20 strictly correlated electrons in a dome-shaped cloud with a dome-shaped core

In continuous three-dimensional space, 20 electrons have a density ρ that is the sum of a part ∝ (1 − r²/4)² for r < 2, holding 8, and a part ∝ (1 − r²/36)³ for r < 6, holding 12. Pairs at distance d repel with w = 1/d. V is the least mean repulsion of any plan, a joint distribution of the 20 positions with density ρ.

Bounds on V are rounded outwards (lower ones down, upper ones up), and percentages come from the printed numbers unless stated otherwise.

A first bound uses only ∫r²ρ = 8·(4/3) + 12·(108/11) = 4240/33. As Σ_{i<j} d² = 20Σ|r_i|² − |Σr_i|², the mean d² of the 190 pairs is at most (2/19)·(4240/33) ≈ 13.52, and since w is falling and convex in d², V is at least 190 times w at that d²: V ≥ 51.6.

Upper bounds. The mean number N(r) within r is 1, 2, … at r = 0.617, 0.798, 0.935, 1.06, 1.17, 1.28, 1.39, 1.51, 1.66, 1.88, 2.19, 2.47, 2.72, 2.96, 3.20, 3.45, 3.72, 4.03, 4.43. Cut ρ into 2000 thin shells of equal weight, deal them into 100 equally likely configurations, optimize each one's angles and rotate it at random. Placing electrons at N(r) = t, 1 + t, 2 + t, … for 0 < t < 1 gives V ≤ 70.301, the zigzag t, 2 − t, 2 + t, 4 − t, 4 + t, … gives 70.227, and annealing the deal gives 70.194 (11 s).

Lower bounds. Suppose w ≥ g = u(r) + u(r′) + Σ_{l≤L} K_l(r, r′) P_l(cos θ) at all radii and mutual angles θ, where each kernel K_l is positive semidefinite. Summed over all pairs and self-pairs, its term is a sum of squared multipole moments, which average at least those of ρ (zero for l > 0). So V ≥ 19∫ρu + ½∬ρρK₀ − ½Σ∫ρK_l(r, r). A semidefinite program finds g in 20 radial splines, and interval arithmetic checks it everywhere, lowering it slightly where needed. Gaps to the best plan are relative to its repulsion:
L | unknowns | V ≥ | gap | time | g at r = r′ = 1.9
0 | 210 | 51.458 | 27% | 4 s | 0.262
1 | 420 | 66.208 | 5.7% | 6 s | 0.369 + 0.150 cos θ
2 | 630 | 68.990 | 1.7% | 7 s | 0.401 + 0.198 cos θ + 0.060 P₂
3 | 840 | 69.997 | 0.28% | 8 s | 0.422 + 0.242 cos θ + 0.107 P₂ + 0.032 P₃
4 | 1050 | 70.118 | 0.11% | 11 s | 0.431 + 0.260 cos θ + 0.129 P₂ + 0.049 P₃ + 0.011 P₄
6 | 1470 | 70.120 | 0.11% | 15 s | 0.430 + 0.260 cos θ + 0.129 P₂ + 0.049 P₃ + 0.012 P₄
Terms of g under 0.0005 in size are left out.

So 70.120 ≤ V ≤ 70.194. What follows is uncertified. In the best plan, multipole fluctuations account for 11% of the unrounded gap (l = 1), 6% (l = 2), 3% (l = 3) and 6% (l = 4). The rest is any other l, w − g on the plan's pairs, and discretization.

The bound's derivative approximates the Kantorovich potential v = δV/δρ; a trap −v would balance the repulsion. The last three columns are averages over the best plan, for an electron at r and for the count within r:
r | N(r) | ρ | v − v(5) | r² × outward force | distance to nearest neighbour | count's variance
0.35 | 0.20 | 1.1 | 7.72 | 0.18 | 1.1 | 0.2
0.51 | 0.58 | 1.0 | 7.46 | 0.53 | 1.1 | 0.2
0.9 | 2.73 | 0.75 | 6.53 | 2.20 | 1.1 | 0.4
1.1 | 4.39 | 0.59 | 5.97 | 3.37 | 1.2 | 0.3
1.4 | 7.09 | 0.35 | 5.14 | 5.23 | 1.3 | 0.4
1.7 | 9.21 | 0.15 | 4.36 | 7.03 | 1.4 | 0.6
2.2 | 11.03 | 0.056 | 3.27 | 9.59 | 1.7 | 0.6
2.8 | 13.33 | 0.042 | 2.23 | 11.94 | 2.1 | 0.3
3.3 | 15.39 | 0.030 | 1.55 | 13.52 | 2.5 | 0.2
3.8 | 17.27 | 0.019 | 0.987 | 14.65 | 2.9 | 0.4
4.7 | 19.45 | 0.0050 | 0.209 | 16.14 | 3.6 | 0.2
5 | 19.78 | 0.0025 | 0 | 16.46 | 3.7 | 0.2

How closely the rounded series for g follow w at r = r′ = 1.9:
θ | w | L = 1 | L = 2 | L = 4 | L = 6
15° | 2.016 | 0.514 | 0.646 | 0.845 | 0.845
30° | 1.017 | 0.499 | 0.610 | 0.753 | 0.752
45° | 0.688 | 0.475 | 0.556 | 0.634 | 0.633
60° | 0.526 | 0.444 | 0.493 | 0.520 | 0.519
75° | 0.432 | 0.408 | 0.428 | 0.431 | 0.431
90° | 0.372 | 0.369 | 0.371 | 0.371 | 0.370
105° | 0.332 | 0.330 | 0.326 | 0.331 | 0.330
120° | 0.304 | 0.294 | 0.295 | 0.303 | 0.302
150° | 0.272 | 0.239 | 0.267 | 0.271 | 0.270
180° | 0.263 | 0.219 | 0.263 | 0.262 | 0.262

Each program's dual is a relaxed pair distribution. In any plan 20 + 2⟨Σ_{i<j} P_l(cos θ)⟩ is a mean square, but these distributions need to keep it nonnegative only for l ≤ L:
l | L = 1 | L = 2 | L = 4 | L = 6 | plan
1 | 0.04 | 0.1 | 0.1 | 0.1 | 0.04
2 | −164 | 0.2 | 0.8 | 0.9 | 0.6
3 | 48 | −155 | 0.4 | 0.4 | 0.2
4 | 149 | 148 | 9 | 9 | 8
5 | −13 | 3 | −6 | 1.3 | 1.8
6 | −77 | 113 | 82 | 79 | 58